Local energies of the frustrated Ising chain in a tilted field

Each site n ∈ ℤ has a spin ½, with Pauli matrices Xₙ, Yₙ, Zₙ, and

H = Σₙ [ZₙZₙ₊₁ + ZₙZₙ₊₂ − 2 Xₙ − 0.25 Zₙ].

Bound the ground-state energy per site, e, by Barta's inequality with Jastrow functions.

Bounds are rounded outwards (lower ones down, upper ones and ⟨H⟩ up). Gaps come from the printed bounds.

No off-diagonal element in the z basis is positive. The ground state is then nonnegative, so for any ψ > 0, e is an average of the local energy Hψ/ψ per site over configurations, and at least its minimum.

For ψ = 1 the local energy is −0.25 on the repeated pattern ↑, 0.25 on ↓, −2 on ↑↓, −2.75 on ↑↑↓, −31/12 on ↑↓↓ and −3 on ↑↑↓↓, and a search of all patterns finds nothing lower than −3.

For ψ = Πₙ u^((1/2) Zₙ) v^((1/2) ZₙZₙ₊₁) w^((1/2) ZₙZₙ₊₂), lowering Zₙ multiplies ψ by u⁻¹ v^(−Zₙ₋₁ − Zₙ₊₁) w^(−Zₙ₋₂ − Zₙ₊₂) (with the values before the move).

pattern | local energy | at u = 13/12, v = 6/7, w = 13/16
↑ | 1.75 − 2u⁻¹v⁻²w⁻² | −2.0564
↓ | 2.25 − 2uv⁻²w⁻² | −2.2172
↑↓ | −u⁻¹v²w⁻² − uv²w⁻² | −2.2330
↑↑↓ | −0.75 − (4/3)u⁻¹ − (2/3)uv²w² | −2.3311
↑↓↓ | −7/12 − (2/3)u⁻¹v²w² − (4/3)u | −2.3262
↑↑↓↓ | −1 − u⁻¹w² − uw² | −2.3245

Each piece of the local energy depends on at most five consecutive spins, so a configuration is a path through overlapping words, and the lowest is a cycle. The table shows a few, including the lowest from a search of them all, the pattern ↑↑↓, so e ≥ −2.3311.

A matrix-product state of bond dimension 32 gives e ≤ −2.1972. Each row below optimizes one factor for every product of z components of its type. The factors printed above were simplified, so a row of the same type can do better. A gap is the distance to −2.1972 as a fraction of |e| ≈ 2.1972.

products | factors | e ≥ | gap | some lowest patterns | ⟨H⟩ in ψ | time
one site | 1 | −3 | 37% | ↑↑↓↓ | −1.99999 | 0.01 s
pairs, distance ≤ 1 | 2 | −3 | 37% | ↑↑↓↓ | −1.99999 | 0.01 s
pairs, distance ≤ 2 | 3 | −2.323 | 5.7% | ↓, ↑↑↓, ↑↓↓ | −2.1892 | 0.03 s
pairs, distance ≤ 3 | 4 | −2.284 | 4.0% | ↑, ↓, ↑↓ | −2.1940 | 0.02 s
pairs, distance ≤ 4 | 5 | −2.238 | 1.9% | ↑↑↓, ↑↑↓↑↑↓↓, ↑↑↓↑↓↓↓↑↓ | −2.1960 | 0.04 s
pairs, distance ≤ 5 | 6 | −2.225 | 1.3% | ↓, ↑↑↓↑↓, ↑↑↑↑↑↓↓ | −2.19696 | 0.06 s
pairs, distance ≤ 6 | 7 | −2.225 | 1.3% | ↓, ↑↑↓↑↓, ↑↑↑↑↑↓↓ | not computed | 0.09 s
degree ≤ 4, distance ≤ 4 | 15 | −2.235 | 1.7% | ↑↓, ↑↑↓, ↑↑↑↓↑↑↓ | −2.1961 | 0.08 s
degree ≤ 4, distance ≤ 5 | 26 | −2.211 | 0.63% | ↑↑↑↑↑↑↓, ↑↑↑↑↑↓↓, ↑↑↑↑↓↑↓ | −2.19717 | 0.3 s

So local energies and that state give −2.211 ≤ e ≤ −2.1972. The lower bound comes from the optimized factors of the row “degree ≤ 4, distance ≤ 5”, by a separate certificate that is not printed. For comparison, locally translation-invariant density matrices on six spins give e ≥ −2.211 (0.1 s).